Stretching zero-point energy of trifluoronitrosomethane

Consider the 5 bonds of trifluoronitrosomethane (SMILES O=NC(F)(F)F), leaving out all other motion: 1 and 2 are C–F (1.326 Å, a = 2.13 Å⁻¹); 3 is C–N (1.528 Å, a = 2.31 Å⁻¹); 4 is N–O (1.189 Å, a = 2.4 Å⁻¹); 5 is C–F (1.320 Å, a = 2.2 Å⁻¹). With Δrᵢ a bond's extension and aᵢ its Morse parameter, let xᵢ = aᵢΔrᵢ ∈ ℝ, pᵢ = −i∂/∂xᵢ and yᵢ = 1 − exp(−xᵢ). Wilson's kinetic matrix and B3LYP/def2-SVP force constants, rounded and without couplings under 0.4%, give symmetric matrices g and f. In cm⁻¹, H = p·gp + y·fy, with

p·gp = 10.4(p₁² + p₂²) + 13.9p₃² + 13p₄² + 11.1p₅² − 4.4p₁p₂ − 4(p₁p₃ + p₂p₃) − 4.5(p₁p₅ + p₂p₅) − 5.1p₃p₄ − 5.6p₃p₅,
y·fy = 37900(y₁² + y₂²) + 14000y₃² + 62400y₄² + 35700y₅² + 9600y₁y₂ + 2800(y₁y₃ + y₂y₃) + 1700(y₁y₄ + y₂y₄) + 8800(y₁y₅ + y₂y₅) + 11000y₃y₄ + 1900y₃y₅ + 1300y₄y₅.

Bound its lowest eigenvalue E. All claims are about this model, not about experiment.

Bounds, including any figure marked "at least", are rounded outwards (lower ones down, upper ones up); within lower bounds, ε and d·η/2 are rounded up, and the bonds' energies down. The percentages below come from the printed numbers.

Uncoupled, each bond would be a Morse oscillator with energy √(gᵢᵢfᵢᵢ) − gᵢᵢ/4, in all 2·625.222 + 437.660 + 897.416 + 626.725 = 3212.245. Since |2gᵢⱼpᵢpⱼ| ≤ ε(gᵢᵢpᵢ² + gⱼⱼpⱼ²) for ε = |gᵢⱼ|/√(gᵢᵢgⱼⱼ), and likewise for f, paying for the cross terms leaves the shares (0.411, 0.411, 0.25, 0.81, 0.354) of the gᵢᵢ and (0.674, 0.674, 0.648, 0.763, 0.703) of the fᵢᵢ. So E ≥ 2·329.36 + 176.68 + 705.42 + 313.05 = 1853.87, and with one quantum in bond 3 the next level is at least 2202.03.

Completing a square with any vector field F(x) gives p·gp ≥ div F − F·g⁻¹F. Take F = N(y − η) for a matrix N with diagonal d, so that div F = Σdᵢ(1 − yᵢ), and put η = f⁻¹d/2. What remains is a quadratic form, and

E ≥ tr N − d·η/2 whenever f − Nᵀg⁻¹N ⪰ 0.

For N = diag(459.6, 459.6, 281.5, 855.8, 436) that matrix has the pivots 12600, 11500, 4970, 2860, 21.0, and E ≥ 2492.5 − 6.65. The choice N = √(gf) makes the matrix vanish. Its trace is half the sum of the harmonic frequencies 728.6, 1130.6, 1291.6, 1301.8, 1780.0, which before their rounding is at least 3116.30. It has d = (604.57, 604.57, 408.18, 894.00, 604.98) and η = (0.00593, 0.00593, 0.0106, 0.00600, 0.00662), whose unrounded values give d·η/2 ≤ 10.44.

From above, take the product of exp(−bᵢ(1 − mᵢ)xᵢ + bᵢyᵢ), with b = (60.37, 60.37, 31.74, 69.28, 56.71) and means ⟨y⟩ = m = (0.00614, 0.00614, 0.0117, 0.00594, 0.00688). Its energy is 1602.23 (kinetic) + 1602.17 (variances) + 11.27 (m·fm). Ritz's method multiplies it by polynomials in y. Each distance below is to the best opposite bound, 3105.86 or 3106.31, relative to the anharmonic correction 10.44.

method | bound | distance | time
N diagonal | ≥ 2485.85 | 5940% | 30 ms
N on bonds that meet (19 entries) | ≥ 3104.7 | 15% | 30 ms
N full (25 entries) | ≥ 3105.86 | 4.3% | 10 ms
degree 0 (1 function) | ≤ 3215.7 | 1050% | 40 ms
degree 2 (21 functions) | ≤ 3117.5 | 111% | 40 ms
degree 4 (126 functions) | ≤ 3107.7 | 18% | 50 ms
degree 6 (462 functions) | ≤ 3106.48 | 5.9% | 50 ms
degree 8 (1287 functions) | ≤ 3106.33 | 4.5% | 90 ms
degree 12 (6188 functions) | ≤ 3106.31 | 4.3% | 300 ms

Temple's inequality cannot start, since 2202.03 is 904 below the trial energy. So 3105.86 ≤ E ≤ 3106.31 for trifluoronitrosomethane, and the uncoupled value is too high by at least 100.

Forcing some entries of N to zero, and maximizing its trace again, shows what the 5 kinds of pair with the largest |NᵢⱼNⱼᵢ| are worth; the loss is the fall in the lower bound. Couplings are relative to the geometric mean of the diagonal, and the correlation of the y's is the Ritz state's.

pairs | bonds | in g | in f | correlation | loss
(3,5) | C–N, C–F | −0.225 | 0.042 | −0.136 | 110
(3,4) | C–N, N–O | −0.190 | 0.186 | −0.175 | 4.1
(1,5) (2,5) | C–F, C–F | −0.209 | 0.120 | −0.162 | 120
(1,3) (2,3) | C–F, C–N | −0.166 | 0.061 | −0.116 | 110
(1,2) | C–F, C–F | −0.212 | 0.127 | −0.166 | 72

Gaps and ratios use the printed bounds unless stated. Intermediate decimals and uncertified values are each rounded from full precision. The final lower bound is that of the full N, kept to eight decimals.